Sum-rule bounds on the polarizability of oxygen difluoride

Oxygen difluoride, OF₂, lies in the yz plane, with z pointing from O along the bisector of its two equal bonds. It has O–F = 1.40 Å and ∠FOF = 104°. Ĥ is the Coulomb Hamiltonian of 8 electrons (18 more are frozen) in 8 orbitals: 1a₂² 4b₂² 6a₁² 2b₁² of Hartree–Fock (RHF) in aug-cc-pVDZ, and the 4 virtual combinations spanning their coupled response to an electric field along x. Its rounded integrals define a finite-basis problem, not the continuum one. Energies are in Eh, with totals counted from E(RHF) = −273.488 Eh. The Fock levels are 1a₂ −0.726 (100% on F), 4b₂ −0.683 (97% on F), 6a₁ −0.657 (65% on F), 2b₁ −0.582 (60% on O), v₁ 0.665, v₂ 0.694, v₃ 0.822 and v₄ 1.099. Percentages are uncertified weights of orbitals on sets of like atoms and, below, of vectors in excitations i → a of the RHF determinant (only the largest are listed).

ψ is the lowest of 468 ¹A₁ states (in C₂v). An excited state n, at ω above it, has strength s = |⟨n|X|ψ⟩|², where X sums the electrons' coordinates. Bound α_xx = 2Σs/ω in atomic units, from the sums m_k = Σsωᵏ, which are expectation values in ψ, and a sharp floor under ω. Bounds are rounded outwards. Widths are taken from the printed bounds; other table entries, intermediate steps and diagnostics use unrounded values.

X takes ψ into 432 excited ¹B₁ states, as 35% 1a₂ → v₂, 29% 2b₁ → v₁ and 18% 6a₁ → v₃. The lowest (98% 2b₁ → v₁) has ω ≥ Δ = 0.895. Both ψ and Δ come from an untimed diagonalization, and are then verified. The sums are m₀ = 2.42959, m₁ = 2.82234, m₂ = 3.39499 and m₃ = 4.22616. Putting every ω at Δ gives Unsöld's α_xx ≤ 2m₀/Δ = 4.8592/0.895 ≈ 5.43. The mean is a₁ = m₁/m₀ = 1.1617, so by convexity α_xx ≥ 4.8592/1.1617 ≈ 4.18. With the variance b₁² = m₂/m₀ − a₁² ≈ 0.0479, the worst case is a 2×2 matrix with elements a₁, b₁ and a* that has one level at Δ. That needs a* = 0.895 + 0.0479/(1.1617 − 0.895) ≈ 1.075, so α_xx ≤ 4.8592/(1.1617 − 0.0479/1.075) ≈ 4.35. From m₃ the true element is a₂ ≈ 1.264, and 4.8592/(1.1617 − 0.0479/1.264) ≈ 4.32 is a lower bound again. In general the sums through m_2k fix k Lanczos steps, and α_xx = 2m₀/(a₁ − b₁²/(a₂ − b₂²/…)). As the derivatives of 1/ω alternate in sign, this is too low when cut off after a_k (Gauss), and too high when closed by the a* that puts a pole at Δ (Radau):
k | a_k | b_k | a* | α_xx ≥ | ≤ | width/middle
1 | 1.162 | 0.2189 | 1.075 | 4.18 | 4.35 | 4.0%
2 | 1.264 | 0.3303 | 1.472 | 4.3241 | 4.3333 | 0.21%
3 | 2.186 | 0.8762 | 1.970 | 4.3301 | 4.3315 | 0.032%
4 | 2.583 | 1.104 | 2.883 | 4.33110 | 4.33134 | 0.0055%

The 4 steps take 2 ms. At k = 2, Gauss puts the rounded strengths 1.491 at 0.988 and 0.939 at 1.438, and Radau 0.818 at 0.895, 1.480 at 1.257 and 0.132 at 1.745. The uncertified spectrum's main lines are 0.717 at 0.896 (98% 2b₁ → v₁), 0.659 at 1.190 (96% 6a₁ → v₃) and 0.614 at 1.469 (99% 4b₂ → v₄). Radau's pole at Δ gives 42% of its bound, and the real level 37% of α_xx. The upper side has 21% of the unrounded slack. The oscillator strengths sum to 2m₁ = 5.64, against 8 active electrons.

For comparison, coupled Hartree–Fock with all electrons and all of aug-cc-pVDZ gives α_xx = 7.82 (uncertified). At a frequency ν < 0.895, 2/ω becomes 1/(ω − ν) + 1/(ω + ν). At k = 4, the ν² coefficient of α_xx lies in [3.7947, 3.7997], and α_xx(ν) in:
ν | k = 1 | k = 2 | k = 4
0.27 | [4.42, 4.67] | [4.615, 4.634] | [4.62908, 4.62986]
0.54 | [5.33, 6.02] | [5.82, 5.93] | [5.8963, 5.9058]
0.81 | [8.14, 15.49] | [11.1, 14.4] | [12.81, 13.77]

Changing ∠FOF from 104°, with new orbitals:
∠FOF | Δ | m₀ | a₁ | b₁ | α_xx at k = 1 | at k = 4
90° | 0.933 | 2.450 | 1.156 | 0.178 | [4.23, 4.35] | [4.33913, 4.33927]
120° | 0.801 | 2.373 | 1.151 | 0.274 | [4.12, 4.41] | [4.36239, 4.36280]
140° | 0.563 | 2.216 | 1.125 | 0.363 | [3.93, 4.62] | [4.4772, 4.4784]
160° | 0.230 | 1.907 | 1.134 | 0.422 | [3.36, 5.32] | [4.632, 4.651]

So α_xx is lower at 104° than at any other value shown.